Is there a gap in a weighted Fredkin chain?

Each site of an infinite chain has the states |u⟩, |d⟩, and H = Σhᵢ, where hᵢ acts on 3 consecutive sites as P₁ + P₂ + P₃, with orthogonal projectors on
P₁: |udu⟩ − |uud⟩
P₂: |dud⟩ − |udd⟩
P₃: |uuu⟩
Bound Δ, the infimum of the positive spectrum over all finite defects and domain walls between zero-energy states.

Lower bounds on the levels εₘ are rounded down.

The moves conserve the count N(d). Up to period 3, the repeating pattern on which no term acts is d.

On 4 sites, h₁+h₂ splits the strings on which it acts into connected classes:
uuuu: 2
uuud uudu uduu: [[3,−1,0], [−1,2,−1], [0,−1,1]]/2, characteristic polynomial (x − 1)(4x² − 8x + 1), eigenvalues (2 − √3)/2, 1, (2 + √3)/2
uudd udud: [[1,−1], [−1,1]], eigenvalues 0, 2
uddu duud dudu (and 1 more with this spectrum): [[1,0,−1], [0,1,−1], [−1,−1,2]]/2, eigenvalues 0, 1/2, 3/2
duuu: 1

On 5 sites, h₁+h₂+h₃ has these classes:
uuuuu: 3
uuuud uuudu uuduu uduuu: [[5,−1,0,0], [−1,4,−1,0], [0,−1,2,−1], [0,0,−1,3]]/2, characteristic polynomial (x − 2)(2x³ − 10x² + 14x − 5), eigenvalues 0.548, 1.60, 2, 2.85
uuudd uudud uuddu uduud ududu: [[4,−2,0,0,0], [−2,3,0,−1,0], [0,0,2,0,−2], [0,−1,0,2,−1], [0,0,−2,−1,3]]/2, characteristic polynomial (2x − 1)(2x⁴ − 13x³ + 27x² − 18x + 1), eigenvalues 0.0610, 1/2, 1.21, 2.39, …
uuddd ududd uddud duudd dudud: [[2,−2,0,0,0], [−2,3,−1,0,0], [0,−1,2,0,−1], [0,0,0,2,−2], [0,0,−1,−2,3]]/2, characteristic polynomial x(x − 1)(2x − 5)(2x² − 5x + 1), eigenvalues 0, (5 − √17)/4, 1, (5 + √17)/4, 5/2
udduu duuud duudu duduu: [[1,0,0,−1], [0,3,−1,0], [0,−1,2,−1], [−1,0,−1,2]]/2, characteristic polynomial 8x⁴ − 32x³ + 40x² − 16x + 1, eigenvalues 0.0761, 0.617, 1.38, 1.92
udddu duddu dduud ddudu (and 1 more with this spectrum): [[1,−1,0,0], [−1,2,0,−1], [0,0,1,−1], [0,−1,−1,2]]/2, characteristic polynomial x(x − 1)(2x² − 4x + 1), eigenvalues 0, (2 − √2)/2, 1, (2 + √2)/2
duuuu: 2
dduuu: 1

Lower bounds. Let εₘ be the least nonzero level of m consecutive terms with open ends. Terms more than 2 apart commute, so their products are ≥ 0, and ‖h‖ ≤ 1. Squaring the block and adding its translates, as Knabe did, then gives Δ ≥ (mεₘ − 2²)/(m − 2), which no length below makes positive. A semidefinite program also looks for a γ for which H² − γH splits into positive m-term pieces and positive distant products, so Δ ≥ γ.
m | largest matrix | εₘ ≥ | in the class of | unknowns in the program | γ | seconds
3 | 5 | 0.0609 | uuudd | 15 | fails (≈ −0.86) | 0.02
4 | 9 | 0.0266 | uudddu | 60 | fails (≈ −0.22) | 0.03
5 | 14 | 0.0147 | uuddddu | 210 | fails (≈ −0.043) | 0.05
6 | 28 | 0.00930 | uudddddu | – | not run | 0.02
7 | 48 | 0.00635 | uuddddddu | – | not run | 0.03
8 | 90 | 0.00460 | uudddddddu | – | not run | 0.2
9 | 165 | 0.00347 | uuddddddddu | – | not run | 0.1

Upper bounds. H maps a finite defect in such patterns only to other shapes and positions of it, and any positive level among these is at least Δ (z is the Bloch phase per step, tried at ±1). A search of hundreds of defects for low levels gave this example:
- …ddd u ddd… only hops, in steps of 1. On it 2H = 2 − z − z⁻¹. Its rank is 0 at z = 1 but 1 at z = −1. So a band rises continuously from zero, as about 0.50 times the squared change in wave number.

Hence Δ = 0, and no block of any length could give a positive bound.